Heat-bath dynamics of the paths of a 3-state Markov chain

A doubly infinite sequence of the letters a, b, c is a stationary Markov chain, whose transition matrix is [[2,2,1], [3,0,2], [1,2,2]]/5. At rate 1 each site is redrawn given all the others. Bound the generator's gap Δ in equilibrium.

All bounds are rounded outwards (lower ones down, upper ones up). The percentage width comes from the printed bounds, as does the percentage after “at least”, which is rounded down.

Minus the generator is H = Σhᵢ, with projectors hᵢ = 1 − (conditional average over site i). In each context, with a dot for that site, the odds of a:b:c are
4:6:1 in a·a
2:0:1 in a·b
1:2:1 in a·c
3:0:1 in b·a
3:0:2 in b·b
3:0:4 in b·c
1:3:1 in c·a
1:0:2 in c·b
1:4:4 in c·c
The moves connect all fillings of 2 or more sites, so only constants are invariant.

Path coupling gives Δ ≥ κ if a one-site difference between two copies always heals faster, by κ, than it spreads. The same update rule extends to forbidden configurations, so the copies may pass through those. The difference heals at rate 1, and spreads at the total variation by which it shifts a neighbour's law. When the site beyond is a, b, c, that is:
difference | left | right | worst total
a/b | 6/11, 3/20, 3/5 | 6/11, 1/15, 1/2 | 63/55
a/c | 7/44, 9/28, 11/45 | 9/55, 1/3, 7/36 | 55/84
b/c | 1/2, 6/35, 4/9 | 3/5, 4/15, 4/9 | 11/10
So κ = 1 − 63/55 = −8/55, which fails.

On 2 free sites (in parentheses) between fixed ones, the slowest blocks of H are
a(aa,ab,ac,ba,bc,ca,cb,cc)a: [[840,−360,−60,−360,0,−60,0,0], [−240,520,−60,0,0,0,−220,0], [−240,−360,1095,0,−330,0,0,−165], [−240,0,0,465,−165,−60,0,0], [0,0,−165,−495,825,0,0,−165], [−240,0,0,−360,0,1128,−396,−132], [0,−440,0,0,0,−132,704,−132], [0,0,−165,0,−330,−132,−396,1023]]/660, characteristic polynomial x(x − 2)³(4840x⁴ − 19360x³ + 27487x² − 16254x + 3312), eigenvalues 0, 0.449, 0.870, 1.13, 1.55, …
c(aa,ab,ac,ba,bc,ca,cb,cc)a: [[2844,−1080,−180,−1188,0,−396,0,0], [−720,2220,−180,0,0,0,−1320,0], [−720,−1080,3560,0,−880,0,0,−880], [−396,0,0,1287,−495,−396,0,0], [0,0,−220,−1485,2585,0,0,−880], [−396,0,0,−1188,0,3168,−1188,−396], [0,−660,0,0,0,−396,1452,−396], [0,0,−220,0,−880,−396,−1188,2684]]/1980, characteristic polynomial x(x − 2)³(9900x⁴ − 39600x³ + 55889x² − 32578x + 6439), eigenvalues 0, 0.417, 0.878, 1.12, 1.58, …

A short certificate, checked exactly, is M = 0.5{h₁,h₂} + 0.5{h₂,h₃} + {h₁,h₃} + ΣᵢΣ_P aᵢ(P) Pᵢ ≥ 0, where h = ΣP, with one projector P for each context:
context | a₁, a₂, a₃ | 1 − Σa
a·a, a·c, b·c | 0.2, 0.4, 0.21 | 0.19
a·b | −0.1, 0.8, 0.11 | 0.19
b·a | −0.15, 0.45, 0.51 | 0.19
b·b | 0.18, 0.7, −0.07 | 0.19
c·a | 0.15, 0.5, 0.16 | 0.19
c·b | 0.2, 0.2, 0.41 | 0.19
c·c | 0.25, 0.4, 0.16 | 0.19
The anticommutators have total weight 1 at each distance up to 2, as in H², and farther terms commute and have products ≥ 0. So the translates of M add up to at most H² − 0.19H, and Δ ≥ 0.19.

The transfer matrix on a, b, c is [[2,2,1], [3,0,2], [1,2,2]]/5. From (5x + 2)(5x − 1)(x − 1) = 0 its top eigenvalue is 1, with left vector (11, 8, 9) and right (1, 1, 1). So P(aa) = 11/70, P(ab) = 11/70, P(ac) = 11/140, P(ba) = 6/35, P(bc) = 4/35, P(ca) = 9/140, P(cb) = 9/70, P(cc) = 9/70.

Upper bounds. A test function Σₓe^(ikx)uₓ gives Δ ≤ f/S, its Dirichlet form over its variance, per site. Below, [w] is 1 where the string w occurs and 0 elsewhere. For u = [b] at k = π, f sums probability × rate × |change|² over one direction of each move that contributes: a(b→a)a 33/350 × 4/11 × 1; a(b→a)c 11/175 × 1/4 × 1; a(c→b)a 11/700 × 6/11 × 1; a(c→b)c 11/350 × 1/2 × 1; c(b→a)a 27/350 × 1/5 × 1; c(b→a)c 9/175 × 1/9 × 1; c(c→b)a 9/350 × 3/5 × 1; c(c→b)c 9/175 × 4/9 × 1. S is the Fourier sum of the covariances at all distances, and both come from unrounded values. The best few distinct bounds from each length of string, with k the best multiple of π/2 or π/3 for each u:
u | mean | covariance at distance 0, 1, … | k | S | f | Δ ≤
[b] | 2/7 | 10/49, −4/49, 8/245 | π | 10/21 | 117/875 | 0.281
[a] − [b] | 3/28 | 523/784, −717/3920, 0.0899 | π | 667/504 | 0.474 | 0.359
[a] − [c] | 1/14 | 139/196, 27/196, 143/4900 | 0 | 2899/2744 | 0.6405 | 0.607
[b] − [c] | −1/28 | 475/784, −453/3920, 0.0716 | π | 535/504 | 0.448 | 0.423
[ab] | 11/70 | 649/4900, −121/4900, 319/24500 | π | 352/1575 | 367/2625 | 0.626
[ba] | 6/35 | 174/1225, −36/1225, 72/6125 | π | 6/25 | 1689/12250 | 563/980
[aba] | 33/350 | 0.0854, −0.00889, 0.0137 | π | 583/4375 | 0.1356 | 1.02
[bab] | 12/175 | 0.0639, −144/30625, 72/6125 | π | 492/4375 | 717/6875 | 0.928
Optimizing u on 2, 3, 4, 5, 6 sites (5, 14, 38, 104, 284 parameters, 0.6 s) gives Δ ≤ 0.280, 0.261490, 0.261442, 0.261440, 0.261440 at k = π.

Lower bounds. Let εₘ be the least nonzero level of m consecutive terms with the worst fixed boundary. Terms more than 1 apart commute, so their products are ≥ 0, and ‖h‖ ≤ 1. Squaring the block and adding its translates, as Knabe did, then gives Δ ≥ (mεₘ − 1)/(m − 1). Gosset and Mozgunov's weights j(m + 1 − j) on the terms give (35/32)(ε₅ − 1/7) at m = 5. More flexibly, a semidefinite program makes Σᵢⱼhᵢhⱼ/(m − |i − j|) − γΣhᵢ/m + Y⊗1 − 1⊗Y ≥ 0 on the block, where Y acts on the excited states of m − 1 terms, within each class of strings that they connect. Over all translates Y cancels and only distant products are missing, so H² ≥ γH and Δ ≥ γ.
m | largest matrix | εₘ ≥ | that boundary | Knabe | Gosset–Mozgunov | unknowns in Y | γ | seconds
2 | 8 | 0.4170 | c…a | none | none | 17 | fails (≈ −0.073) | 0.03
3 | 22 | 0.3607 | c…a | 0.0410 | 0.0843 | 178 | 0.225 | 0.1
4 | 60 | 0.3311 | c…a | 0.108 | 0.156 | 1470 | 0.261406 | 2
5 | 164 | 0.3129 | c…a | 0.141 | 0.185 | – | not run | 0.1

What mattered at m = 4. Each version of that inequality is limited by a worst block state (uncertified), whose products at distance 0, 1, … add up to about the best γ, in units of its energy. With Y = 0 it has 15, 32, 35, 18% of its energy on successive terms, whereas Y forces equal shares.
version | % of its energy in the leading contexts | products by distance | γ
Y = 0 | c·a: 40, a·a: 30, c·c: 20, a·c: 9, the rest: 1 | 1.000, −0.928, 0.063, 0.0001 | 0.135
no products beyond distance 1 | a·a: 32, c·a: 26, a·c: 21, c·c: 20, the rest: 1 | 1.0000, −0.9063 | 0.0936
full | a·a: 32, c·a: 26, a·c: 21, c·c: 20, the rest: 1 | 1.000, −0.799, 0.060, 0.0001 | 0.261406

So 0.261406 ≤ Δ ≤ 0.261440, a width of 0.013% of the upper bound. The level ε₅ exceeds Δ by at least 19%.